Sums of squares for a spin-½ chain of period two with XYY, XIZ, XX, X and Z terms

Each cell n ∈ ℤ has two spins ½, with Pauli matrices (Xₙ, Yₙ, Zₙ) and (X′ₙ, Y′ₙ, Z′ₙ), and

H = Σₙ [X′ₙYₙ₊₁Y′ₙ₊₁ − 0.5 XₙZₙ₊₁ − 0.75 (X′ₙXₙ₊₁ + Zₙ) − Xₙ].

Bound the ground-state energy per cell, e, by writing H as a constant plus squares.

Bounds are rounded outwards (lower ones down, upper ones up). Gaps come from the printed numbers.

Term by term, e ≥ −4. Anticommuting terms do better, with a term shared among its translates where that helps: (−X₁ − 0.75Z₁)² = 1.5625 and (0.5X′₁Y₂Y′₂ + 0.5X′₂Y₃Y′₃ − 0.5X₂Z₃ − 0.75X′₂X₃)² = 1.3125, so e ≥ −1.25 − √1.3125 ≥ −2.396.

A square A†A has a nonnegative mean, and a Pauli string's lies in [−1, 1]. Write ≃ for equality once summed over translates.
A = 10 − 8X₂ − 3Z₂ − 2X₁Z₂ + 4X′₁Y₂Y′₂ has A†A = 193 + 12X₁ − 160X₂ − 60Z₂ − 40X₁Z₂ + 80X′₁Y₂Y′₂ ≃ 193 − 148X₁ − 60Z₁ − 40X₁Z₂ + 80X′₁Y₂Y′₂.
B = 9 − 3Z₂ − 7X′₁X₂ − 2X₁Z₂ + 4X′₁Y₂Y′₂ has B†B = 159 + 12X₁ − 54Z₂ − 126X′₁X₂ − 36X₁Z₂ + 72X′₁Y₂Y′₂ ≃ 159 + 12X₁ − 54Z₁ − 126X′₁X₂ − 36X₁Z₂ + 72X′₁Y₂Y′₂.
The summand of H is then ≃ 0.00723 A†A + 0.00585 B†B − 2.32554 − 0.00016 X₁ − 0.0003 Z₁ − 0.0129 X′₁X₂ − 0.0002 X₁Z₂ + 0.0004 X′₁Y₂Y′₂, so e ≥ −2.3395, after subtracting the sizes of the leftover strings.

Matrix-product states of bond dimension χ give e ≤ −2.2646 (χ = 2), −2.26883 (χ = 4) and −2.26884 (χ = 8 to 32). From its unrounded means, the best has ⟨A†A⟩ = 2.64 and ⟨B†B⟩ = 8.23. With their weights these contribute 0.0191 + 0.0481 = 0.0672 to its excess of about 0.0707 over −2.3395, and the leftover strings the rest. The best product state found has −2.10716, which puts the correlation energy at about 0.16168. Gaps to −2.26884 below are fractions of that.

A semidefinite program finds the best squares built from all strings, of limited length, in a window of sites (ordered 1, 1′, 2, …), with leftover terms of H bounded by their size:

most factors | most sites spanned | window | strings | e ≥ | gap | time
1 | 1 | 4 | 13 | −3.127 | 531% | 0.01 s
1 | 1 | 12 | 37 | −3.117 | 525% | 0.03 s
2 | 2 | 4 | 40 | −2.289 | 12% | 0.03 s
2 | 2 | 10 | 112 | −2.2755 | 4.1% | 0.7 s
2 | 3 | 6 | 100 | −2.2722 | 2.1% | 0.4 s
3 | 3 | 4 | 112 | −2.289 | 12% | 0.2 s
3 | 3 | 6 | 208 | −2.26928 | 0.27% | 4 s
2 | 3 | 10 | 184 | −2.2713 | 1.5% | 6 s

So −2.26928 ≤ e ≤ −2.26884. The lower bound comes from the row (3, 3, 6), by a separate certificate that is not printed. The row (2, 3, 6) falls from −2.2722 to −2.2731 when the squares may not use YₙY′ₙ anywhere, −2.2730 without Xₙ, −2.2729 without X′ₙ, −2.2726 without YₙZ′ₙ, −2.2725 without ZₙY′ₙ, −2.2724 without XₙY′ₙ, −2.2724 without X′ₙX′ₙ₊₁ and −2.2723 without Yₙ. Other strings, which it uses no more than these, were not tested.

uncertified mean | best row's optimum | trial state
X′ₙYₙ₊₁Y′ₙ₊₁ | −0.292 | −0.291
XₙZₙ₊₁ | 0.423 | 0.422
X′ₙXₙ₊₁ | 0.777 | 0.778
Xₙ | 0.816 | 0.816
Zₙ | 0.490 | 0.489